Magnetization steps of spins 1 on a ring of 3 diamonds

All 9 sites have spin s = 1. H = Σ J Sᵢ·Sⱼ over 15 bonds:
J = 2 on 2–3, 5–6, 8–9
J = 1 on 1–2, 1–3, 1–8, 1–9, 2–4, 3–4, 4–5, 4–6, 5–7, 6–7, 7–8, 7–9
Bound the lowest energy E(S) of each total spin. With M the total Sᶻ, which M are provably the ground state's in H − hM?

Bounds on E(S) are rounded outwards (lower ones down, upper ones up). Gaps, steps and percentages come from the printed numbers.

The polarized state has E(9) = 12×1 + 3×2 = 18. A magnon Σ uᵢS⁻ᵢ lowers this by ε if εuᵢ = Σⱼ J sⱼ(uᵢ − uⱼ). Here Σⱼ J sⱼ is 4 on every site, which leads to ε(ε − 6)⁴(ε² − 6ε + 6)² = 0. The largest ε is 6 (4-fold). With each spin split into 2s spins 1/2, magnons are bosons whose hard cores and SᶻSᶻ repulsion (J > 0) only raise the energy, so E(9 − k) ≥ 18 − 6k, and ε is the saturation field. A mode with this ε has u = 1 on {2} and −1 on {3}, and 0 elsewhere. Others live on {5,6} and {8,9}. No bond joins these sets, so the bound is attained for k ≤ 3, and M jumps by at least 3 at h = 6.

For S = 3, split H − 2M into solvable pieces, whose minima add up to a lower bound. S(A) sums the spins on the sites A. M′ is a piece's own M:
  0.5 S(1,2,3)² − M′ is least at spin 0: 0.5×0 − 1×0 = 0; likewise S(1,8,9)², S(2,3,4)², S(4,5,6)², S(5,6,7)² and S(7,8,9)²
Bonds in several pieces get their full J: 2×1 = 2 on 2–3 (and bonds equivalent by symmetry). The pieces' fields total 2×1 = 2 on every site. Subtract the squares' s(s+1) terms, 18. The sum is −18, so at M = S, E(S) ≥ −18 + 2S.

A moment bound minimizes ⟨H⟩ requiring only ⟨O†O⟩ ≥ 0 for spin polynomials O of a given degree (at degree 3, scalars and vectors on connected sites), and that S² acts as S(S+1) in the moments used. From degree 2 it also uses two facts about a sector's lowest state: ⟨[H, Sᵢ·Sⱼ×Sₖ]⟩ = 0, and ⟨[O, [H, O]]⟩ ≥ 0 for O = Σ c Sᵢ·Sⱼ. At S = 3 the sizes are 5 (<0.1 s), 52 (<0.1 s) and 177 (0.1 s) moments. Certified bounds on E(S), with the pieces retuned for each S:
S | multiplets | magnons ≥ | pieces ≥ | degree 1 ≥ | degree 2 ≥ | degree 3 ≥ | trial ≤
8 | 8 | 12.000 | 12.000 | 5.999 | 11.333 | 11.880 | 12.000
7 | 36 | 6.000 | 6.000 | 0.666 | 5.333 | 5.873 | 6.000
6 | 111 | 0.000 | 0.000 | −4.001 | −0.001 | −0.001 | 0.000
5 | 258 | −6.000 | −4.000 | −8.001 | −4.667 | −4.118 | −3.999
4 | 468 | −12.000 | −8.000 | −11.334 | −8.667 | −8.038 | −7.999
3 | 672 | −18.000 | −12.000 | −14.001 | −12.001 | −12.001 | −11.999
2 | 750 | −24.000 | −14.000 | −16.001 | −13.636 | −13.047 | −12.999
1 | 603 | −30.000 | −16.000 | −17.334 | −14.516 | −14.038 | −13.896
0 | 232 | −36.000 | −18.000 | −18.001 | −14.693 | −14.624 | −14.617

Relative to the spectrum's width, about 18 + 14.617 = 32.617, the worst gaps to the trial energies are 66% for magnons (at S = 0), 10% for pieces (at S = 0), 18% for degree 1 (at S = 8), 2.0% for degree 2 (at S = 4) and 0.44% for degree 3 (at S = 1).

M = S is lowest wherever its trial energy − hS is below the lower bound − hS′ of every other spin S′. That proves these steps below saturation:
  M = 0 between h = 0 and −14.038 + 14.617 = 0.579
  M = 1 between h = −13.896 + 14.624 = 0.728 and −13.047 + 13.896 = 0.849
  M = 3 between h = −11.999 + 13.047 = 1.048 and −8 + 11.999 = 3.999
  M = 6 between h = 0 + 4 = 4 and 6 + 0 = 6
The widest of these, at 1/3 of the full M, spans 49% of the saturation field. The table leaves M = 2, 4 and 5 undecided.